Ising model on the trillium lattice, with J₁, J₃ and J₄

The infinite trillium lattice has sites (2,1,−1), (0,0,0), (−1,2,1), (1,−1,2), repeated with periods (4,0,0), (0,4,0) and (0,0,4), with metric R² = x² + y² + z². Each site has a spin σ = ±1, and H = Σ J σᵢσⱼ, counting each pair once, with couplings labelled by symmetry class.

class | R² | example | pairs per site
1 | 6 | (2,1,−1) to (0,0,0) | 3
3 | 16 | (0,0,0) to (4,0,0) | 3
4 | 22 | (0,0,0) to (−3,3,2) | 3

Bound the ground-state energy per site, E₀, for (J₁, J₃, J₄) = (12, −1, −4), (1, −1, −1), (−10, −9, 8), (10, −2, 11) and (12, 7, −3).

With spatial averages C = ⟨σᵢσⱼ⟩, the energy per site is E = 3J₁C₁ + 3J₃C₃ + 3J₄C₄. An inequality that holds in every state of a small cluster can be averaged over all the cluster's symmetry images. That makes it a linear constraint on these moments in any configuration, periodic or not. Below, a, b, c, … are the values on a cluster's sites, in order, and brackets give the classes of their pairs. Each step adds a constraint that the last optimum violates, and minimizes E again. The steps were picked from a wider search, with the final certificate known.

For (12, −1, −4), E = 36C₁ − 3C₃ − 12C₄. Term by term, E ≥ −51 at the moments (C₁, C₃, C₄) = (−1, 1, 1).
On the equilateral triangle a (−2,1,−1), b (0,0,0), c (−1,2,1) [all pairs in class 1], ⟨(a+b+c)²⟩ = 3 + 6C₁ ≥ 1, as the sum is odd, so L₁ = 1 + 3C₁ ≥ 0. It was −2 at the last optimum; now linear programming gives E ≥ −27 at (−1/3, 1, 1).
On the tetrahedron a (0,0,0), b (4,0,0), c (1,3,2), d (−2,1,−1) [da in class 1; ab in 3; bc, cd in 4], one of a = b, b = c, c = d, d ≠ a must fail. Their failure rates obey (1 − C₃)/2 + 2(1 − C₄)/2 + (1 + C₁)/2 ≥ 1, or L₂ = 2 + C₁ − C₃ − 2C₄ ≥ 0. It was −4/3; now E ≥ −23 at (−1/3, −1/3, 1).
On (0,0,0), (4,0,0), (2,−3,3) [ab in 3; ac, bc in 4], (a+b−c)² ≥ 1 gives L₃ = 1 + C₃ − 2C₄ ≥ 0. It was −4/3; now E ≥ −21 at (−1/3, 1/3, 2/3).
The certificate is E + 21 = (21/2)L₁ + (9/2)L₂ + (3/2)L₃, in which no term is negative. From above, a search of periodic cells suggests σ = −1 only where y − z ≡ 0, 1, 5, 6, 10, 12 mod 16 (16-site cell). Per cell 32 of 48, 16 of 48 and 8 of 48 pairs are antiparallel, which matches the optimum, so E₀ = −21.
Relative to the ordering energy (a uniformly random configuration’s energy minus this one’s), 21, the gap went 143%, 29%, 9.5%, 0, and dropping one constraint reopens it to 100% (L₁), 29% (L₂) or 9.5% (L₃). For general couplings the multipliers are (4J₁ + 2J₃ + J₄)/4 on L₁, (−6J₃ − 3J₄)/4 on L₂ and (6J₃ − 3J₄)/4 on L₃. Varying J₄ alone, the proof holds for −46 ≤ J₄ ≤ −2. Below −46 the structure is beaten by σ = +1 everywhere, with moments (1, 1, 1). Above −2 it is beaten by σ = +1 only where z ≡ 0 mod 3 (12-site cell), with moments (−1/3, 5/9, 5/9).

For (1, −1, −1), E = 3C₁ − 3C₃ − 3C₄. With L₁ to L₃, E ≥ −5 at (−1/3, 1, 1/3).
On the tetrahedron a (1,−1,2), b (1,3,2), c (4,0,0), d (0,0,0) [da in 1; ab, cd in 3; bc in 4], one of a = b, b = c, c = d, d ≠ a must fail. Their failure rates obey 2(1 − C₃)/2 + (1 − C₄)/2 + (1 + C₁)/2 ≥ 1, or L₄ = 2 + C₁ − 2C₃ − C₄ ≥ 0. It was −2/3; now E ≥ −13/3 at (−1/3, 5/9, 5/9).
The certificate is E + 13/3 = (1/3)L₁ + L₂ + L₄. Take σ = +1 only where z ≡ 0 mod 3 (12-site cell). Per cell 24 of 36, 8 of 36 and 8 of 36 pairs are antiparallel, which matches the optimum, so E₀ = −13/3.
Relative to the ordering energy, 13/3, the gap went 15%, 0, and dropping one constraint reopens it to 15% (L₁), 6.2% (L₂) or 15% (L₄). As C₄ = 5/9 + (1/9)L₁ − (2/3)L₂ + (1/3)L₄, any configuration within ε of E₀ has 5/9 − (2/3)ε ≤ C₄ ≤ 5/9 + (1/3)ε.

For (−10, −9, 8), E = −30C₁ − 27C₃ + 24C₄. With L₁ to L₄, E ≥ −81 at (1, 1, −1).
On (2,1,−1), (0,0,0), (−1,−2,1) [ab, bc in 1; ac in 4], (a−b+c)² ≥ 1 gives L₅ = 1 − 2C₁ + C₄ ≥ 0. It was −2; now E ≥ −51 at (0, 1, −1).
On the tetrahedron a (1,3,−2), b (0,4,0), c (0,0,0), d (4,0,0) [ab in 1; bc, cd in 3; da in 4], one of a = b, b = c, c = d, d ≠ a must fail. Their failure rates obey (1 − C₁)/2 + 2(1 − C₃)/2 + (1 + C₄)/2 ≥ 1, or L₆ = 2 − C₁ − 2C₃ + C₄ ≥ 0. It was −1; now E ≥ −75/2 at (0, 1/2, −1).
On the sites of L₃, (a+b+c)² ≥ 1 gives L₇ = 1 + C₃ + 2C₄ ≥ 0. It was −1/2; now E ≥ −37 at (1/9, 5/9, −7/9).
The certificate is E + 37 = 8L₅ + 14L₆ + L₇. Take σ = −1 only where z ≡ 0, 1, 2 mod 6 (12-site cell). Per cell 16 of 36, 8 of 36 and 32 of 36 pairs are antiparallel, which matches the optimum, so E₀ = −37.
Relative to the ordering energy, 37, the gap went 119%, 38%, 1.4%, 0, and dropping one constraint reopens it to 35% (L₅), 38% (L₆) or 1.4% (L₇). The simpler choice of σ = +1 everywhere has moments (1, 1, 1), so the certificate's nonzero term is L₇ = 4, and it lies 4 above the lower bound.

For (10, −2, 11), E = 30C₁ − 6C₃ + 33C₄. With L₁ to L₇, E ≥ −43 at (−1/3, 11/15, −13/15).
On the sites of L₅, (a+b+c)² ≥ 1 gives L₈ = 1 + 2C₁ + C₄ ≥ 0. It was −8/15; now E ≥ −369/11 at (−1/11, 7/11, −9/11).
On the sites of L₂, one of a = b, b ≠ c, c ≠ d, d ≠ a must fail. Their failure rates obey (1 − C₃)/2 + 2(1 + C₄)/2 + (1 + C₁)/2 ≥ 1, or L₉ = 2 + C₁ − C₃ + 2C₄ ≥ 0. It was −4/11; now E ≥ −213/7 at (−1/7, 3/7, −5/7).
On a (−2,1,−1), b (2,1,−1), c (0,0,0), d (4,0,0), e (−1,−2,1), f (3,−2,1), g (−1,2,1), k (1,−1,2), l (1,3,2), m (2,−3,3), o (2,1,3), add these lines, whose means follow the arrows:
  2(ac + ce + ck + ek + km) + ag + bd + df + fm + gl + lo → 16C₁
  bo − (ab + ef + eg + mo) → −3C₃
  3(al + dl + dm) + 2(ak + be + cm + eo) → 17C₄
  ae + em − (bg + fo) → 0, in a further class 2, with R² = 14
Over 2¹¹ states the least sum is −14, so L₁₀ = 14 + 16C₁ − 3C₃ + 17C₄ ≥ 0. It was −12/7; now E ≥ −1119/41 at (1/41, 21/41, −31/41).
On a (1,3,−2), b (4,0,0), c (0,4,0), d (4,4,0), e (3,−2,1), f (3,2,1), g (3,6,1), k (1,3,2), l (−2,1,3), m (2,1,3), o (6,1,3), p (0,0,4), r (4,0,4), s (0,4,4), t (1,3,6), add:
  2(fk + fm + km) + bf + ck + df + ks + mp + mr → 12C₁
  br + cd + ps − (bd + cs + pr) → 0, in class 3
  2(bk + cm + dm + fp + fs + kr) + ab + ag + cl + do + eo + ep + gs + lt + rt → 21C₄
Over 2¹⁵ states the least sum is −15, so L₁₁ = 5 + 4C₁ + 7C₄ ≥ 0. It was −8/41; now E ≥ −1281/47 at (−1/47, 27/47, −33/47).
On a (1,3,−2), b (0,0,0), c (4,0,0), d (0,4,0), e (4,4,0), f (3,−2,1), g (3,2,1), k (3,6,1), l (1,3,2), m (−2,1,3), o (2,1,3), p (6,1,3), r (0,0,4), s (4,0,4), t (0,4,4), u (4,4,4), v (1,3,6), add:
  7(gl + go + lo) + 3(cg + dl + eg + lt + or + os) → 39C₁
  −(bc + bd + br + eu + su + tu) − 2(ce + dt + rs) → −12C₃
  4(cl + do + eo + gr + gt + ls) + 3(ac + ak + dm + ep + fp + fr + kt + mv + sv) → 51C₄
  co + dg + el + gs + lr + ot − (bg + bl + bo + gu + lu + ou) → 0, in class 2
Over 2¹⁷ states the least sum is −42, so L₁₂ = 14 + 13C₁ − 4C₃ + 17C₄ ≥ 0. It was −24/47; now E ≥ −2901/107 at (−13/107, 39/107, −69/107).
The certificate is E + 2901/107 = (174/107)L₁₀ + (9/107)L₁₁ + (30/107)L₁₂. Take σ = −1 only where x ≡ 0 mod 2 (4-site cell). Per cell 8 of 12, 0 of 12 and 8 of 12 pairs are antiparallel, and the moments are (−1/3, 1, −1/3), so −2901/107 ≤ E₀ ≤ −27. The gap, (9/107)·(4/3) = 12/107, comes from L₁₁ = 4/3. The search did not close it.
Relative to the ordering energy, 27, the gap went 59%, 24%, 13%, 1.1%, 0.95%, 0.42%, and dropping one constraint widens it to 2.2% (L₁₀), 0.44% (L₁₁) or 0.95% (L₁₂).

For (12, 7, −3), E = 36C₁ + 21C₃ − 9C₄. With L₁ to L₁₂, E ≥ −33 at (−1/3, −1, 0).
On (2,1,−1), (0,0,0), (4,0,0) [ab, ac in 1; bc in 3], (a+b+c)² ≥ 1 gives L₁₃ = 1 + 2C₁ + C₃ ≥ 0. It was −2/3; now E ≥ −22 at (−1/3, −1/3, 1/3).
On a cluster of 19 sites, optimized weights (not listed), checked on all 2¹⁹ states, give L₁₄ = 5 + 8C₁ + 5C₃ − 3C₄ ≥ 0. It was −1/3; now E ≥ −21 at (−1/3, −1/3, 2/9).
The certificate is E + 21 = 6L₁₃ + 3L₁₄. Take σ = −1 only where x + y − z ≡ 0, 2 mod 8 (8-site cell). Per cell 12 of 24, 24 of 24 and 12 of 24 pairs are antiparallel, and the moments are (0, −1, 0), so E₀ = −21.
Relative to the ordering energy, 21, the gap went 57%, 4.8%, 0, and dropping one constraint reopens it to 7.3% (L₁₃) or 4.8% (L₁₄). The simpler choice of σ = −1 only where x ≡ 0 mod 2 (4-site cell) has moments (−1/3, 1, −1/3), so the certificate's nonzero terms are L₁₃ = 4/3 and L₁₄ = 25/3, and it lies 6·(4/3) + 3·(25/3) = 33 above the lower bound.

The searches whose results were kept took 4 s.